Boundary terms in a cluster bound for the Hubbard model on a chain with 10-rings and six sites per cell at n = 5/6

Spin-½ electrons move on an infinite one-dimensional lattice with sites A, B, C, D, E and F in each cell. Each cell's bonds, with the far end's cell offset in brackets, are of three types:
  α: A–E, B–E, A–C(1), C–B(1)
  β: C–D, E–F
  γ: D–F
Coordination numbers are 2 for A, B, D and F, and 3 for C and E.

  H = −Σ_bonds t T_ij + Σ_sites U d_i,

with T_ij = Σ_σ (c†_iσ c_jσ + h.c.), n_i = n_i↑ + n_i↓ and d_i = n_i↑ n_i↓. Here t = 1 and U = 4. There are n = 5/6 electrons per site, or 5 per cell, and e is the ground-state energy per site.

Take the cluster A0 C0 D0 E0 F0, with sites numbered 1 to 5 in that order. Sites are named by position, so B1 is site B of cell 1. Which equalities between the means of equivalent operators raise its lower bound on e most, starting from equal weights?

Bounds are rounded outwards (lower ones down, upper ones up). Gaps and percentages come from the printed numbers.

Averaging a ground state over the lattice's symmetries keeps its energy and gives equivalent terms equal means. The equivalent sites are A ~ B, C ~ E and D ~ F. So if a cluster operator h has the same total coefficient, for each type of term, as one cell of H − μ Σ n_i, then 6e − 5μ = ⟨h⟩, which is at least the lowest level λ of h over all sectors of particle number and Sᶻ. Each bound has its own best μ, and a cluster's means refer to a mixture of the lowest states of h with the right density. The cluster has the bonds α 14, β 23 45, γ 35. Equal weights give
  h = −4 T_14 − (T_23 + T_35 + T_45) + 8 d_1 + 4(d_2 + d_3 + d_4 + d_5) − μ[2 n_1 + (n_2 + n_3 + n_4 + n_5)],
and e ≥ −1.3043 at μ ≈ 0.85. The largest sector has 100 states. Some of the means that should agree are (uncertified)
  d_2 0.025, d_4 0.194;
  d_3 0.074, d_5 0.028;
  T_23 1.216, T_45 0.470;
  n_2 0.714, n_4 1.040;
  n_3 0.785, n_5 0.647.

Upper bounds come from trial states. Uncorrelated sites, filled at random so as to minimize just the on-site terms, have energy 0. A Hartree–Fock state (local spins up to 0.35, a net spin of 0.08 per site, densities that differ by up to 0.20 on equivalent sites) gives e ≤ −0.6707. Matrix-product states of bond dimension 16, 40 and 100 give e ≤ −0.7476, −0.7829 and −0.8001. A gap is the distance from a lower bound to −0.8001, relative to the energy 0.8001 gained over the uncorrelated sites.

If operators O₁ and O₂ are equivalent in the lattice, a multiple of O₁ − O₂ may be added to h, and the best one forces ⟨O₁⟩ = ⟨O₂⟩. We write S_i for the spin at i, X_ij = Σ_σ (c†_iσ c_jσ + h.c.) n_i,−σ, S_ij = ½ c†_i σ c_j + h.c. (σ being the Pauli matrices) and R_kij = c†_k↑ c†_k↓ (c_i↓ c_j↑ + c_j↓ c_i↑) + h.c. For the five types of operator whose means disagree most, among simple ones on up to three orbitals, imposing just the most violated relation gives
  n_4 T_25 − n_2 T_34, with mean 0.935: e ≥ −1.2535;
  T_25 − T_34, with mean 0.913: e ≥ −1.2542;
  n_4 T_23 − n_2 T_45, with mean 0.889: e ≥ −1.2548;
  T_23 − T_45, with mean 0.746: e ≥ −1.2564;
  n_3 T_25 − n_5 T_34, with mean 0.645: e ≥ −1.2601.
Each step below makes such trials and keeps the best, reoptimizing all coefficients. An arrow is a translation, and ~ another symmetry.
step | O₁ | O₂ | their sites | ⟨O₁⟩, ⟨O₂⟩ before | both after | lower bound | its rise as a share of the starting gap
1 | n_4 T_25 | n_2 T_34 | E0 C0 F0 ~ C0 D0 E0 | 0.919, −0.016 | 0.143 | −1.2535 | 10%
2 | n_4 T_23 | n_2 T_45 | E0 C0 D0 ~ C0 E0 F0 | 1.002, 0.413 | 0.664 | −1.2342 | 3.8%
3 | d_4 T_35 | d_2 T_35 | E0 D0 F0 ~ C0 D0 F0 | 0.179, 0.004 | 0.083 | −1.1978 | 7.2%
4 | S_4·S_5 | S_2·S_3 | E0 F0 ~ C0 D0 | −0.088, −0.523 | −0.085 | −1.1787 | 3.8%
5 | S_4·S_35 | S_2·S_35 | E0 D0 F0 ~ C0 D0 F0 | −0.035, −0.125 | −0.043 | −1.1753 | 0.7%
6 | S_5·S_34 | S_3·S_25 | F0 D0 E0 ~ D0 C0 F0 | −0.189, −0.270 | −0.214 | −1.1723 | 0.6%
7 | n_2 d_4 | n_4 d_2 | C0 E0 ~ E0 C0 | 0.129, 0.078 | 0.115 | −1.1579 | 2.9%
8 | T_23 | T_45 | C0 D0 ~ E0 F0 | 0.907, 0.783 | 0.788 | −1.1527 | 1.0%
9 | R_235 | R_435 | C0 D0 F0 ~ E0 D0 F0 | 0.069, 0.027 | 0.034 | −1.1520 | 0.1%
10 | d_4 T_23 | d_2 T_45 | E0 C0 D0 ~ C0 E0 F0 | 0.111, 0.081 | 0.105 | −1.1499 | 0.4%
11 | n_3 | n_5 | D0 ~ F0 | 0.706, 0.673 | 0.690 | −1.1497 | 0.04%
12 | X_54 | X_32 | F0 E0 ~ D0 C0 | 0.232, 0.192 | 0.220 | −1.1488 | 0.2%
13 | T_25 | T_34 | C0 F0 ~ D0 E0 | 0.114, 0.086 | 0.095 | −1.1484 | 0.1%
14 | d_4 | d_2 | E0 ~ C0 | 0.133, 0.120 | 0.130 | −1.1461 | 0.5%
15 | n_2 | n_4 | C0 ~ E0 | 0.951, 0.922 | 0.926 | −1.1448 | 0.3%

At step 3 the largest mismatch, 0.254 between S_4·S_35 and S_2·S_35, would have gained 0.0061, against 0.0364 for the one kept. Steps 1, 2, 3, 4, 5, 6, 7, 9, 10, 12 and 13 bring in operators that h did not contain. Rounded to three decimals, the final certificate, at μ = 0.503, adds to h
  0.029(n_4 T_25 − n_2 T_34) − 0.089(n_4 T_23 − n_2 T_45) + 0.001(d_4 T_35 − d_2 T_35) − 0.028(S_4·S_5 − S_2·S_3) + 0.139(S_4·S_35 − S_2·S_35) + 0.259(S_5·S_34 − S_3·S_25) − 0.026(n_2 d_4 − n_4 d_2) + 0.77(T_23 − T_45) − 0.052(R_235 − R_435) + 0.098(d_4 T_23 − d_2 T_45) + 0.261(n_3 − n_5) + 0.309(X_54 − X_32) + 0.154(T_25 − T_34) + 3.9(d_4 − d_2) + 0.523(n_2 − n_4).
With 0, 1, 2, … electrons the lowest levels are about 0.00, −5.40, −8.56, −9.384, −9.384, −9.383, −9.16, −5.83, −1.23, 6.92, 17.96. The proved minimum gives e ≥ [−9.3837 + 0.503 × 5]/6 ≥ −1.1448.

Optimizing the weights of H's terms imposes 5 relations and gives −1.1586. Whole families, with P_ij = c†_i↑ c†_i↓ c_j↓ c_j↑ + h.c. and Y_ij = Σ_σ (c†_iσ c_jσ + h.c.)(n_i,−σ − n_j,−σ)², add to that:
family | more relations | lower bound | share of that gap closed
+ S_k·S_ij | 6 | −1.1452 | 3.7%
+ n_k T_ij | 6 | −1.1453 | 3.7%
+ T_ij | 1 | −1.1462 | 3.5%
+ n_k S_i·S_j | 6 | −1.1474 | 3.1%
+ X_ij | 6 | −1.1475 | 3.1%
+ R_kij | 6 | −1.1489 | 2.7%
+ d_k T_ij | 6 | −1.1512 | 2.1%
+ S_i·S_j | 2 | −1.1519 | 1.9%
+ d_k S_i·S_j | 6 | −1.1521 | 1.8%
+ Y_ij | 2 | −1.1541 | 1.3%
+ P_ij | 2 | −1.1569 | 0.5%
+ n_i d_j | 6 | −1.1575 | 0.3%
+ n_i n_j | 2 | −1.1581 | 0.1%
+ n_k n_i n_j | 2 | −1.1582 | 0.1%
+ the families on up to two orbitals together | 23 | −1.1444 | 4.0%
+ the families on up to three orbitals together | 61 | −1.1442 | 4.0%
The first eight families' largest mismatches at the optimized weights are S_4·S_35 −0.031 against S_2·S_35 −0.384; n_3 T_25 0.386 against n_5 T_34 −0.166; T_25 0.568 against T_34 0.0003; n_2 S_3·S_4 0.001 against n_4 S_2·S_5 −0.172; X_45 0.331 against X_23 0.117; R_325 0.268 against R_534 0.168; d_4 T_25 0.088 against d_2 T_34 0.004; S_4·S_5 −0.103 against S_2·S_3 −0.276.
The family d_i d_j, with two relations, gains next to nothing alone and has no row. The last row took 1 s from a warm start, and the 15 chosen relations reach 99.6% of its gain over their starting point.

The gap 0.3441 of the best bound splits among the terms of H by the difference of their uncertified means:
term | coefficient per site | mean in the bound | in the best trial state | part of the gap
d_i on A and B | 4/3 | 0.10271 | 0.05300 | −0.066
d_i on C and E | 4/3 | 0.13164 | 0.08747 | −0.059
d_i on D and F | 4/3 | 0.03520 | 0.07455 | 0.052
T_ij on α bonds | −2/3 | 1.61686 | 0.92109 | 0.464
T_ij on β bonds | −1/3 | 0.77688 | 0.84334 | −0.022
T_ij on γ bonds | −1/6 | 1.00037 | 1.15002 | −0.025

Result: −1.1442 ≤ e ≤ −0.8001, a gap of 43%. The lower bound comes from adding the families on up to three orbitals together, by a separate certificate that is not shown. The best mean-field energy found, −0.6707, is too high by 0.1294 to 0.4735.